Is there a gap in a chain of 3 species with biased exchange?

Each site of an infinite chain has the states |0⟩, |1⟩, |2⟩, and H = Σhᵢ, where hᵢ acts on 2 consecutive sites as P₁ + 3P₂ + P₃, with orthogonal projectors on
P₁: |01⟩ − 3|10⟩
P₂: |02⟩ − 3|20⟩
P₃: the span of |11⟩, |22⟩
Bound Δ, the infimum of the positive spectrum over all finite defects and domain walls between zero-energy states.

All bounds are rounded outwards (lower ones down, upper ones up). The percentage after “at least” comes from the printed bounds, and is rounded down.

The moves conserve the counts N(1) and N(2). Up to period 3, the repeating patterns on which no term acts are 0 and 12.

Upper bounds. H maps a finite defect in such patterns only to other shapes and positions of it, and any positive level among these is at least Δ (z is the Bloch phase per step, tried at ±1). A search of hundreds of defects for low levels gave these examples:
- …000 2 000… only hops, in steps of 1. On it 10H = 30 − 9z − 9z⁻¹. At z = 1 this is 6/5.
- …1212 0 1212… and …2121 0 2121… form a closed class, which travels in steps of 2. On it 10H = [[28,−9−3z⁻¹], [−9−3z,12]]. At z = 1 the lowest level is (10 − 2√13)/5 ≤ 0.5578.
- …000 1 000… only hops, in steps of 1. On it 10H = 10 − 3z − 3z⁻¹. At z = 1 this is 2/5.

On 3 sites, h₁+h₂ splits the strings on which it acts into connected classes:
001 010 100: [[1,−3,0], [−3,10,−3], [0,−3,9]]/10, eigenvalues 0, 7/10, 13/10
002 020 200: [[3,−9,0], [−9,30,−9], [0,−9,27]]/10, eigenvalues 0, 21/10, 39/10
011 101 110: [[11,−3,0], [−3,10,−3], [0,−3,19]]/10, eigenvalues 7/10, 13/10, 2
012 102 120 (and 1 more with this spectrum): [[1,−3,0], [−3,12,−9], [0,−9,27]]/10, characteristic polynomial x(100x² − 400x + 273), eigenvalues 0, (20 − √127)/10, (20 + √127)/10
022 202 220: [[13,−9,0], [−9,30,−9], [0,−9,37]]/10, characteristic polynomial 100x³ − 800x² + 1819x − 1038, eigenvalues 0.863, 2.73, 4.41
111 (and 1 more with this spectrum): 2
112 (and 3 more with this spectrum): 1

Lower bounds. Let εₘ be the least nonzero level of m consecutive terms with open ends. Terms more than 1 apart commute, so their products are ≥ 0, and ‖h‖ ≤ 3. Squaring the block and adding its translates, as Knabe did, then gives Δ ≥ (mεₘ − 3)/(m − 1). Gosset and Mozgunov's weights j(m + 1 − j) on the terms give (ε₇ − 1/4) at m = 7. A semidefinite program also finds a γ for which H² − γH splits into positive m-term pieces and positive distant products, so Δ ≥ γ.
m | largest matrix | εₘ ≥ | in the class of | Knabe | Gosset–Mozgunov | unknowns in the program | γ | seconds
2 | 3 | 7/10 | 001 | none | none | 4 | 0.399999 | 0.05
3 | 6 | 0.5757 | 0001 | none | none | – | not run | 0.02
4 | 10 | 0.5145 | 00001 | none | none | – | not run | 0.05
5 | 20 | 0.4803 | 000001 | none | 0.0565 | – | not run | 0.1
6 | 35 | 0.4594 | 0000001 | none | 0.143 | – | not run | 0.2
7 | 70 | 0.4456 | 00000001 | 0.0198 | 0.1956 | – | not run | 0.7

A short certificate, checked exactly, is M = {h₁,h₂} + ΣᵢΣ_P aᵢ(P) g(P) Pᵢ ≥ 0, where h = Σg(P) P:
projector | g | a₁, a₂ | g − Σa
P₁ | 1 | 3/10, 3/10 | 2/5
P₂ | 3 | 3/2, 11/10 | 2/5
P₃ | 1 | 1/4, 7/20 | 2/5
The anticommutators have total weight 1 at distance 1, as in H², and farther terms commute and have products ≥ 0. So the translates of M add up to at most H² − (2/5)H, and Δ ≥ 2/5. On each class of connected states on which a term acts, M is
001 010 100: [[3,−12,9], [−12,48,−36], [9,−36,27]]/100, eigenvalues 0 (×2), 39/50
002 020 200: [[33,−126,81], [−126,504,−378], [81,−378,405]]/100, characteristic polynomial x(2500x² − 23550x + 17199), eigenvalues 0, 0.798, 8.62
011 101 110: [[58,−42,9], [−42,48,−66], [9,−66,232]]/100, characteristic polynomial 400x³ − 1352x² + 847x − 12, eigenvalues 0.0145, 0.809, 2.56
012 102 120: [[3,−18,27], [−18,114,−180], [27,−180,297]]/100, characteristic polynomial x(5000x² − 20700x + 819), eigenvalues 0, 0.0400, 4.10
021 201 210: [[45,−144,27], [−144,462,−90], [27,−90,27]]/100, characteristic polynomial x(5000x² − 26700x + 2457), eigenvalues 0, 0.0937, 5.25
022 202 220: [[140,−252,81], [−252,600,−432], [81,−432,862]]/100, eigenvalues 0.117, 3.64, 12.3
111 (and 1 more with this spectrum): 13/5
112 (and 1 more with this spectrum): 1/4
122 (and 1 more with this spectrum): 7/20

The certificate meets the last defect's level, so Δ = 2/5 exactly. The level ε₇ exceeds Δ by at least 11%.